Lower bounds from smaller clusters, for a negative biexciton with hole masses 1.5 and 1 and electron masses 10, 3 and 1.5 in a plane

Five point charges move in a continuous plane, with H = Σ pᵢ²/2mᵢ + Σᵢ<ⱼ qᵢqⱼ/rᵢⱼ and ħ = 1. Particles 1 to 5 have charges −1, −1, +1, −1, +1 and masses 10, 3, 1.5, 1.5, 1. E is the bottom of the spectrum, at zero total momentum. Labels such as 13 name groups of particles. Bound E by splitting H.

Bounds are rounded outwards (lower ones down, upper ones up), with each ν in the sums over pairs rounded down. Gaps, and percentages of them, come from the printed numbers.

If H is split into pieces, E is at least the sum of their ground energies. An attraction −g/r with kinetic energy νk²/2, where the momentum k is conjugate to the separation, has the ground energy −2g²/ν. An isolated pair has ν = 1/mᵢ + 1/mⱼ:
attracting pairs | g | ν | energy alone
13 | 1 | 23/30 | −60/23
15 | 1 | 1.1 | −20/11
23 | 1 | 1 | −2
25 | 1 | 4/3 | −1.5
34 | 1 | 4/3 | −1.5
45 | 1 | 5/3 | −1.2

Drop the repulsions (12, 14, 24, 35) and divide each particle's kinetic energy equally among its attractions. Rounded down, the pairs get ν₁₃ = 0.2722; ν₁₅ = 0.3833; ν₂₃ = 7/18; ν₂₅ = 0.5; ν₃₄ = 5/9; ν₄₅ = 2/3, so E ≥ −2[1/0.2722 + 1/0.3833 + 1/(7/18) + 1/0.5 + 1/(5/9) + 1/(2/3)] ≥ −28.309. Better, particle 1 gives 0.56 to 13 and 0.44 to 15; 2 gives 0.65 to 23 and 0.35 to 25; 3 gives 0.61 to 13, 0.36 to 23 and 0.03 to 34; 4 gives 0.67 to 34 and 0.33 to 45; 5 gives 0.42 to 15, 0.34 to 25 and 0.24 to 45. Then ν₁₃ = 0.4626; ν₁₅ = 0.464; ν₂₃ = ν₂₅ = 0.4566; ν₃₄ = 7/15; ν₄₅ = 0.46, and E ≥ −2[1/0.4626 + 1/0.464 + 2 × 1/0.4566 + 1/(7/15) + 1/0.46] ≥ −26.028.

At zero total momentum p₁ can be eliminated, and any combination Σcₙpₙ with cⱼ − cᵢ = 1 (and c₁ = 0) is conjugate to the separation of i and j. A semidefinite program picks
k₁₃ = 0.376p₂ + p₃ + 0.376p₄ + 0.223p₅, ν₁₃ = 0.538
k₁₅ = 0.275p₂ + 0.154p₃ + 0.293p₄ + p₅, ν₁₅ = 0.648
k₂₃ = −0.545p₂ + 0.455p₃ + 0.013p₄ − 0.128p₅, ν₂₃ = 0.63
k₂₅ = −0.408p₂ − 0.086p₃ + 0.038p₄ + 0.592p₅, ν₂₅ = 0.717
k₃₄ = −0.009p₂ − 0.309p₃ + 0.691p₄ + 0.1p₅, ν₃₄ = 0.765
k₄₅ = 0.017p₂ − 0.064p₃ − 0.568p₄ + 0.432p₅, ν₄₅ = 0.829
To three decimals, Σνk² is 0.432p₂² + 0.766p₃² + 0.766p₄² + 1.099p₅² + 0.2p₂·p₃ + 0.2p₂·p₄ + 0.199p₂·p₅ + 0.199p₃·p₄ + 0.2p₃·p₅ + 0.199p₄·p₅, and twice the kinetic energy is 0.433p₂² + 0.767p₃² + 0.767p₄² + 1.1p₅² + 0.2p₂·p₃ + 0.2p₂·p₄ + 0.2p₂·p₅ + 0.2p₃·p₄ + 0.2p₃·p₅ + 0.2p₄·p₅. Unrounded, the latter minus the former is positive semidefinite. So E ≥ −2[1/0.538 + 1/0.648 + 1/0.63 + 1/0.717 + 1/0.765 + 1/0.829] ≥ −17.795.

A triple can also keep part of a repulsion. Each takes a positive part of the kinetic form, which fixes its three ν (rounded here, with their shares of the isolated values; the rest of each is spent in triples that lack that pair). Its energy is at least inf (hφ)/φ for its Hamiltonian h and any φ > 0 (Barta). Here log φ is a polynomial of 255 terms in compactified distances, and Bernstein expansions verify the infimum. With optimized shares:
135: potential −0.32/r₁₃ − 0.39/r₁₅ + 0.47/r₃₅, with ν₁₃ = 0.1983 (26%), ν₁₅ = 0.2945 (27%), ν₃₅ = 0.0891 (5.3%). Its pair 15 alone would have −1.033, and the triple is above −1.0499.
235: potential −0.25/r₂₃ − 0.28/r₂₅ + 0.37/r₃₅, with ν₂₃ = 0.2144 (21%), ν₂₅ = 0.2670 (20%), ν₃₅ = 0.0270 (1.6%). Its pair 25 alone would have −0.5873, and the triple is above −0.5942.
123: potential −0.37/r₁₃ − 0.46/r₂₃ + 0.58/r₁₂, with ν₁₃ = 0.2642 (34%), ν₂₃ = 0.3948 (39%), ν₁₂ = 0.0325 (7.5%). Its pair 23 alone would have −1.072, and the triple is above −1.0840.
134: potential −0.31/r₁₃ − 0.51/r₃₄ + 0.52/r₁₄, with ν₁₃ = 0.2205 (29%), ν₃₄ = 0.5426 (41%), ν₁₄ = 0.1193 (16%). Its pair 34 alone would have −0.9587, and the triple is above −0.9754.
234: potential −0.29/r₂₃ − 0.36/r₃₄ + 0.44/r₂₄, with ν₂₃ = 0.2371 (24%), ν₃₄ = 0.3637 (27%), ν₂₄ = 0.0742 (7.4%). Its pair 34 alone would have −0.7127, and the triple is above −0.7254.
345: potential −0.13/r₃₄ − 0.13/r₄₅ + 0.16/r₃₅, with ν₃₄ = 0.1694 (13%), ν₄₅ = 0.1796 (11%), ν₃₅ = 0.0063 (0.38%). Its pair 34 alone would have −0.1995, and the triple is above −0.2215.
125: potential −0.31/r₁₅ − 0.36/r₂₅ + 0.42/r₁₂, with ν₁₅ = 0.3051 (28%), ν₂₅ = 0.3968 (30%), ν₁₂ = 0.0177 (4.1%). Its pair 25 alone would have −0.6532, and the triple is above −0.7244.
145: potential −0.3/r₁₅ − 0.44/r₄₅ + 0.48/r₁₄, with ν₁₅ = 0.2807 (26%), ν₄₅ = 0.5390 (32%), ν₁₄ = 0.0692 (9.0%). Its pair 45 alone would have −0.7184, and the triple is above −0.7282.
245: potential −0.36/r₂₅ − 0.43/r₄₅ + 0.56/r₂₄, with ν₂₅ = 0.3550 (27%), ν₄₅ = 0.5065 (30%), ν₂₄ = 0.0493 (4.9%). Its pair 45 alone would have −0.7301, and the triple is above −0.7393.
So E ≥ −1.0499 − 0.5942 − 1.0840 − 0.9754 − 0.7254 − 0.2215 − 0.7244 − 0.7282 − 0.7393 ≥ −6.843.

From above, 300 correlated Gaussians give E ≤ −4.619, in ball arithmetic. Relative to that energy:
pieces | E ≥ | gap | seconds
pairs, equal shares | −28.309 | 513% | –
pairs, tuned shares | −26.028 | 463% | –
pairs, mixed momenta | −17.795 | 285% | 0.04
triples | −6.843 | 48% | 400
Thus −6.843 ≤ E ≤ −4.619, from the row for triples. Triples close 83% of the gap that pairs leave.

The rest is uncertified. The triples' own trial energies add up to −6.749, so up to about 4.2% of their gap comes from bounding them, and the rest from the splitting. With the repulsions dropped, the best triples would give about −16.8. In the Gaussian state the repulsion is 1.68 (12), 1.10 (14), 0.961 (24) and 1.70 (35), or 41% of the pairs' gap of 13.176. Each triple's mean in that state exceeds its bound. The last column is the loss, relative to |E|, of the best splitting without that triple and its copies.
triple | mean | excess, over all copies | loss without it
135 | −0.7771 | 0.2728 | 9.6%
235 | −0.3061 | 0.2881 | 5.4%
123 | −0.8824 | 0.2016 | 22%
134 | −0.7574 | 0.2180 | 14%
234 | −0.4360 | 0.2894 | 8.1%
345 | −0.0173 | 0.2042 | 1.0%
125 | −0.4733 | 0.2511 | 12%
145 | −0.4748 | 0.2534 | 10%
245 | −0.4952 | 0.2441 | 10%

The relaxations' optimal ⟨1/r⟩, beside the Gaussian state's:
pairs | coupling | pairs' optimum | triples' optimum | Gaussians
12 | +1 | dropped | 1.2 | 1.68
13 | −1 | 7.43 | 3.9 | 4.12
14 | +1 | dropped | 0.98 | 1.10
15 | −1 | 6.17 | 3.2 | 2.59
23 | −1 | 6.35 | 3.1 | 2.64
24 | +1 | dropped | 0.75 | 0.961
25 | −1 | 5.58 | 2.7 | 2.40
34 | −1 | 5.23 | 2.4 | 1.43
35 | +1 | dropped | 0.93 | 1.70
45 | −1 | 4.83 | 2.1 | 1.50